Is there a complete gap above band 2 of a hexagonal lattice with space group P312?

An atom in the infinite continuum has H = −∇² + V with

V = −[sin x − sin y − sin(x − y)] − 0.8 [cos(2x − y + z) + cos(x − 2y − z) + cos(x + y − z)].

The coordinates are the phases bᵢ·r of the cell's reciprocal basis, so ∇² = ∂x² + ∂x∂y + ∂y² + 0.5∂z², with energies in units of ħ²b₁²/2m. Reciprocal vectors G = (h, j, l) have integer entries, and |G|² = h² + hj + j² + 0.5l². Bound Δ = min E₃(k) − max E₂(k), over the whole Brillouin zone of the primitive cell. Γ is the point k = 0.

Bounds are rounded outwards (lower ones down, upper ones up), and squared distances are rounded up. Percentages and bounds on Δ come from the printed numbers, unless marked “before rounding” or “by slope”.

Term by term V ≥ −(1×3 + 0.8×3) = −5.4, and subdividing the cell proves V ≥ v = −5. Treated as separate oscillators (uncertified), the wells give Δ ≈ 0.14.

well at (in units of π) | per primitive cell | V | curvatures κ | quanta √(2κ) | lowest level
(2/3, 4/3, 0) | 1 | −5.00 | 1.20, 4.90, 4.90 | 1.55, 3.13, 3.13 | −1.10
(0.14, 0.76, 0.66) | 6 | −2.72 | 0.998, 2.62, 4.24 | 1.41, 2.29, 2.91 | 0.59
(0, 0, 0) | 1 | −2.40 | 1.20, 3.60, 3.60 | 1.55, 2.68, 2.68 | 1.06
(4/3, 2/3, 0) | 1 | 0.20 | 1.20, 2.30, 2.30 | 1.55, 2.14, 2.14 | 3.12

Symmetry and time reversal leave 1/12 of the zone, a polyhedron with corners A = (0, 0, 1/2), A′ = (0, 0, −1/2), L = (1/2, 0, 1/2), L′ = (1/2, 0, −1/2), H = (1/3, 1/3, 1/2) and H′ = (1/3, 1/3, −1/2), where |k|² ≤ 11/24. Plane waves up to a cutoff give upper bounds. On the rest H(k) ≥ d(G) = (|G| − |k|max)² − 5. If every d exceeds −0.1, subtracting Σ V|G⟩⟨G|V/(d + 0.1) over them (Schur) gives a lower matrix, whose levels below −0.1 are lower bounds at every k. Where a coarse search puts the edges, the two matrices give:

G² up to | waves | least d | E₂ at K = (1/3, 1/3, 0) | E₃ at Γ
2 | 23 | (√3 − 0.677)² − 5 ≈ −3.9 | ≤ −0.389, no lower bound | ≤ −0.442, no lower bound
4.5 | 73 | (√5 − 0.677)² − 5 ≈ −2.6 | ≤ −0.699, no lower bound | ≤ −0.582, no lower bound
7.5 | 157 | (√8 − 0.677)² − 5 ≈ −0.4 | ≤ −0.810, no lower bound | ≤ −0.656, no lower bound
11.5 | 273 | (√12 − 0.677)² − 5 ≈ 2.8 | [−0.860, −0.843] | [−0.6741, −0.6685]
16 | 443 | (√16.5 − 0.677)² − 5 ≈ 6.5 | [−0.8505, −0.8488] | [−0.67051, −0.66976]

With 443 waves, the symmetry points and corners show that Δ ≤ −0.669 + 0.851 = 0.182:

k | levels for V = 0 | lower bands, roughly | E₂ | E₃
Γ | 0, 1/2 (×2) | −1.71 | [−0.859, −0.857] | [−0.671, −0.669]
A | 1/8 (×2), 9/8 (×14) | −1.71 | [−0.983, −0.981] | [−0.233, −0.231]
M = (1/2, 0, 0) | 1/4 (×2), 3/4 (×6) | −1.71 | [−0.852, −0.849] | [−0.635, −0.633]
K = (1/3, 1/3, 0) | 1/3 (×3) | −1.71 | [−0.851, −0.848] | [−0.629, −0.627]
L | 3/8 (×4) | −1.70 | [−0.968, −0.965] | [−0.201, −0.198]
H | 11/24 (×6) | −1.70 | [−0.966, −0.963] | [−0.197, −0.193]

In between, use that H(k) − |k|² is affine in k. Cut the domain into eight cells and freeze the two lowest states of each centre. Their top Ritz value is at least E₂ and convex in k, so the corners prove E₂ ≤ −0.489, as the two worst cells each keep the better bound that the same test gave on a larger cell, from which they were cut:

corners (worst 6 cells) | top Ritz value there | bound kept from a larger cell
A, L, L′, (1/6, 1/6, 0) | −0.792, −0.838, −0.300, −0.807 | −0.489 on A, L, L′, H′
(1/6, 1/6, 0), L, L′, H′ | −0.784, −0.327, −0.857, −0.833 | −0.489 on A, L, L′, H′
(1/6, 1/6, 0), (5/12, 1/6, 0), H, H′ | −0.810, −0.840, −0.619, −0.612 | –
A, A′, (1/4, 0, 0), (1/6, 1/6, 0) | −0.619, −0.619, −0.837, −0.826 | –
(1/6, 1/6, 0), L, H, (5/12, 1/6, 0) | −0.751, −0.918, −0.915, −0.779 | –
(1/6, 1/6, 0), A′, L′, H′ | −0.758, −0.872, −0.912, −0.886 | –

For E₃, cut the domain afresh, and in each cell add to the lower matrix a large multiple of the projector on the centre's two lowest states. That has rank two, so the least eigenvalue μ is still at most E₃. For any point c, μ − |k − c|² is concave in k, so its least value at the corners bounds the whole cell. With rounded entries this gives E₃ ≥ −0.770, as the two worst cells each keep the better bound that the same test gave on a larger cell, from which they were cut:

corners (worst 6 cells) | μ there | c | squared distance to c | least difference | bound kept from a larger cell
A, L, L′, (1/6, 1/6, 0) | −0.327, −0.294, −0.853, −0.679 | (0.43, 0, −0.35) | 0.547, 0.367, 0.017, 0.115 | −0.874 | −0.770 on A, L, L′, H′
(1/6, 1/6, 0), L, L′, H′ | −0.677, −0.843, −0.286, −0.294 | (0.47, 0.02, 0.45) | 0.171, 0.002, 0.452, 0.526 | −0.848 | −0.770 on A, L, L′, H′
(1/6, 1/6, 0), A′, L′, H′ | −0.734, −0.240, −0.219, −0.220 | (1/6, 1/6, 0) | 0, 0.209, 0.209, 0.209 | −0.734 | –
A, L, H, (1/6, 1/6, 0) | −0.239, −0.219, −0.219, −0.733 | (1/6, 1/6, 0) | 0.209, 0.209, 0.209, 0 | −0.733 | –
(1/4, 0, 0), A′, L′, (1/6, 1/6, 0) | −0.717, −0.254, −0.249, −0.714 | (0.21, 0.07, 0) | 0.004, 0.189, 0.194, 0.008 | −0.722 | –
(1/6, 1/6, 0), L, H, (5/12, 1/6, 0) | −0.708, −0.224, −0.219, −0.696 | (0.27, 0.17, 0) | 0.012, 0.168, 0.167, 0.022 | −0.720 | –

Conversely, E₂ ≥ −0.8505 at K = (1/3, 1/3, 0) and E₃ ≤ −0.66976 at Γ, so Δ ≤ 0.18074. The slack is the distance to that, as a share of its size. Now bisect the worst cell repeatedly, each half keeping its parent's bound if that is better. Here the corner values and distances aren't rounded. For comparison, the last column uses only that √(E + 5) has slope at most 1 in k, with at least as many cells.

cells | max E₂ ≤ | min E₃ ≥ | Δ ≥ | slack | time | Δ ≥, by slope
3 + 3 | −0.175 | −1.009 | −0.834 | 561% | 1.4 s | −4.461
8 + 8 | −0.489 | −0.770 | −0.281 | 255% | 4.8 s | −3.507
40 + 40 | −0.777 | −0.716 | 0.061 | 66% | 35 s | −1.660
200 + 200 | −0.817 | −0.681 | 0.136 | 25% | 180 s | −0.783
800 + 800 | −0.840 | −0.671 | 0.169 | 6.5% | 640 s | −0.341

So 0.169 ≤ Δ ≤ 0.18074, and the gap is complete. Before rounding, the cutoff's uncertainty in the two levels behind the upper bound makes up 23% of this interval. The cells that could still hold the edges are too spread out to locate them. The oscillator estimate is about 0.77 to 0.83 times the gap.

The same proof at other depths gives:

V scaled by | max E₂ | min E₃ | Δ
0.25 | [0.417, 0.438] | [0.302, 0.313] | [−0.136, −0.104]
0.5 | [0.147, 0.154] | [0.083, 0.089] | [−0.071, −0.058]
0.75 | [−0.322, −0.296] | [−0.309, −0.301] | [−0.013, 0.021]
1 | [−0.8505, −0.840] | [−0.671, −0.66976] | [0.169, 0.18074]

The gap opens between 0.5 and 1 times this depth.